Order of two Bloch levels at A in a hexagonal lattice with space group P3̄m1

A particle in the infinite continuum has H = −∇² + V, with

V = −0.5 C₁ + 0.6 C₂
C₁ = cos(x + z) + cos(y − z) + cos(x − y − z)
C₂ = cos(x − z) + cos(y + z) + cos(x − y + z)

The coordinates are the phases bᵢ·r of the cell's reciprocal basis, so ∇² = ∂x² + ∂x∂y + ∂y² + 1.5∂z², with energies in units of ħ²b₁²/2m. Reciprocal vectors G = (h, j, l) have integer entries, and |G|² = h² + hj + j² + 1.5l².

At Bloch vector k = (0, 0, 1/2), sector A is even under (x, y, z) → (−y, −x, z), and odd under (−x, −x + y, −z). Sector B is even under (−y, −x, z) and (−x, −x + y, −z). Bound their lowest levels, E_A and E_B, and Δ = E_B − E_A.

Bounds are rounded outwards (lower ones down, upper ones up). Percentages, and bounds on Δ for this V, come from the printed numbers.

Term by term V ≥ −(0.5×3 + 0.6×3) = −3.3, and subdividing the cell proves V ≥ v = −2.87.

Sector A has symmetrized waves of kinetic energy 0.375, 1.375, 1.375, …, of which ten are needed.

function | kinetic energy t | mean square
f₁ = sin(z/2) | 0.375 | 1/2
f₂ = sin(x + z/2) − sin(y − z/2) − sin(x − y − z/2) | 1.375 | 3/2
f₃ = sin(x − z/2) − sin(y + z/2) − sin(x − y + z/2) | 1.375 | 3/2
f₄ = [cos(2x − y) + cos(x − 2y) + cos(x + y)] sin(z/2) | 3.375 | 3/4
f₅ = sin(3z/2) | 3.375 | 1/2
f₆ = sin(2x + z/2) − sin(2y − z/2) − sin(2x − 2y − z/2) | 4.375 | 3/2
f₇ = sin(x + 3z/2) − sin(y − 3z/2) − sin(x − y − 3z/2) | 4.375 | 3/2
f₈ = sin(x − 3z/2) − sin(y + 3z/2) − sin(x − y + 3z/2) | 4.375 | 3/2
f₉ = [cos(2x − y) + cos(x − 2y) + cos(x + y)] sin(3z/2) | 6.375 | 3/4
f₁₀ = sin(2x − 3z/2) − sin(2y + 3z/2) − sin(2x − 2y + 3z/2) | 7.375 | 3/2

C₁f₁ = −(1/2) f₂ + (1/2) f₇
C₂f₁ = (1/2) f₃ − (1/2) f₈
Vf₁ = 0.25 f₂ + 0.3 f₃ − 0.25 f₇ − 0.3 f₈
C₁f₃ = −f₃ − (3/2) f₅ + (1/2) f₆ − f₉
C₂f₃ = (3/2) f₁ + f₄ − f₇ + (1/2) f₁₀
Vf₃ = 0.9 f₁ + 0.5 f₃ + 0.6 f₄ + 0.75 f₅ − 0.25 f₆ − 0.6 f₇ + 0.5 f₉ + 0.3 f₁₀

So f₁ has energy θ = 0.375, and squared couplings (after normalization) w₂ = 0.25²×3 = 0.1875, w₃ = 0.3²×3 = 0.27, w₇ = 0.25²×3 = 0.1875 and w₈ = 0.3²×3 = 0.27. Orthogonal to f₁ and f₃, H ≥ t + v ≥ 1.375 − 2.87 = −1.495. So E = −1.61 is a lower bound if the Schur complement of H − E on f₁ and f₃ is nonnegative. Each other function lowers that by at most the product of its couplings over t + v − E, which leaves 1/2 × [[a, b], [b, c]], with
a = 1.985 − 0.1875/0.115 − 0.4575/3.115 ≥ 0.207
c = 10.455 − 1.1025/2.115 − 1.2675/3.115 − 0.375/5.115 − 0.27/6.115 ≥ 9.409
|b| = |0.9 − 0.45/3.115| ≤ 0.756
As a > 0 and ac ≥ b², E_A ≥ −1.61. From above, f₁ + u f₃ has energy (0.375 + 1.8 u + 5.625 u²)/(1 + 3 u²), and u = −0.18 gives E_A ≤ 0.22.

Sector B starts at t = 0.375, 1.375, 1.375, …, of which ten are needed.

function | t | mean square
g₁ = cos(z/2) | 0.375 | 1/2
g₂ = cos(x + z/2) + cos(y − z/2) + cos(x − y − z/2) | 1.375 | 3/2
g₃ = cos(x − z/2) + cos(y + z/2) + cos(x − y + z/2) | 1.375 | 3/2
g₄ = [cos(2x − y) + cos(x − 2y) + cos(x + y)] cos(z/2) | 3.375 | 3/4
g₅ = cos(3z/2) | 3.375 | 1/2
g₆ = cos(2x + z/2) + cos(2y − z/2) + cos(2x − 2y − z/2) | 4.375 | 3/2
g₇ = cos(x + 3z/2) + cos(y − 3z/2) + cos(x − y − 3z/2) | 4.375 | 3/2
g₈ = cos(x − 3z/2) + cos(y + 3z/2) + cos(x − y + 3z/2) | 4.375 | 3/2
g₉ = [cos(2x − y) + cos(x − 2y) + cos(x + y)] cos(3z/2) | 6.375 | 3/4
g₁₀ = cos(2x − 3z/2) + cos(2y + 3z/2) + cos(2x − 2y + 3z/2) | 7.375 | 3/2

C₁g₁ = (1/2) g₂ + (1/2) g₇
C₂g₁ = (1/2) g₃ + (1/2) g₈
Vg₁ = −0.25 g₂ + 0.3 g₃ − 0.25 g₇ + 0.3 g₈
C₁g₃ = g₃ + (3/2) g₅ + (1/2) g₆ + g₉
C₂g₃ = (3/2) g₁ + g₄ + g₇ + (1/2) g₁₀
Vg₃ = 0.9 g₁ − 0.5 g₃ + 0.6 g₄ − 0.75 g₅ − 0.25 g₆ + 0.6 g₇ − 0.5 g₉ + 0.3 g₁₀

Here θ = 0.375, and w₂ = 0.25²×3 = 0.1875, w₃ = 0.3²×3 = 0.27, w₇ = 0.25²×3 = 0.1875 and w₈ = 0.3²×3 = 0.27. Keeping g₁ and g₃, with E = −1.61 below 1.375 − 2.87:
a = 1.985 − 0.1875/0.115 − 0.4575/3.115 ≥ 0.207
c = 7.455 − 1.1025/2.115 − 1.2675/3.115 − 0.375/5.115 − 0.27/6.115 ≥ 6.409
|b| = |0.9 + 0.45/3.115| ≤ 1.045
As a > 0 and ac ≥ b², E_B ≥ −1.61. From above, g₁ + u g₃ has energy (0.375 + 1.8 u + 2.625 u²)/(1 + 3 u²), and u = −0.36 gives E_B ≤ 0.05.

So far −1.83 ≤ Δ ≤ 1.66, which leaves the order open. Now let P project on a sector's n functions of least kinetic energy, listed above or not. Ritz's upper bound ignores the rest. Schur's lower bound keeps the couplings to them, but lowers V to −2.87 among them. Aronszajn's lowers W = V + 2.87 ≥ 0 to WP(PWP)⁻¹PW, and also bounds the second level, which Temple's inequality needs.

sector | n | Ritz (upper) | Schur | Aronszajn | Temple | (upper − best lower)/splitting | time
A | 1 | 0.38 | −1.73 | −1.58 | no bound | 1.4×10⁴% | 4 ms
A | 3 | 0.00 | −0.56 | −0.43 | −2.10 | 3019% | 4 ms
A | 9 | −0.207 | −0.252 | −0.247 | −0.389 | 281% | 5 ms
A | 21 | −0.2339 | −0.2355 | −0.2354 | −0.2479 | 11% | 6 ms
A | 49 | −0.2351335 | −0.2351383 | −0.2351382 | −0.2352251 | 0.033% | 9 ms
A | 113 | −0.23513772 | −0.23513773 | −0.23513773 | −0.23513774 | 7.0×10⁻⁵% | 22 ms
B | 1 | 0.38 | −1.73 | −1.58 | no bound | 1.4×10⁴% | 5 ms
B | 3 | −0.02 | −0.56 | −0.44 | −2.05 | 2949% | 5 ms
B | 9 | −0.224 | −0.264 | −0.260 | −0.368 | 253% | 6 ms
B | 21 | −0.2479 | −0.2498 | −0.2497 | −0.2625 | 13% | 7 ms
B | 49 | −0.2493761 | −0.2493822 | −0.2493821 | −0.2494778 | 0.042% | 10 ms
B | 113 | −0.24938147 | −0.24938148 | −0.24938148 | −0.24938150 | 7.0×10⁻⁵% | 27 ms

Hence −0.01424376 ≤ Δ ≤ −0.01424374, and B is lower. Among all the levels at this k (uncertified), E_A is band 2 and E_B is band 1.

First-order perturbation theory gives Δ = 0, missing the splitting. Second order gives 0.375 − 0.4575/1 − 0.4575/4 ≈ −0.19688 for A, which is provably too high, by about 269% of |Δ|. For B it gives 0.375 − 0.4575/1 − 0.4575/4 ≈ −0.19688, which is provably too high, by about 369% of |Δ|.

With λV in place of V, second order predicts Δ ≈ 0 at every λ.

λ | certified Δ
−1 | [0.0142, 0.0143]
0.25 | [−0.000963, −0.000962]
0.5 | [−0.00571, −0.00570]
1 | [−0.0143, −0.0142]
2 | [−0.00815, −0.00814]
4 | [−0.00130, −0.00129]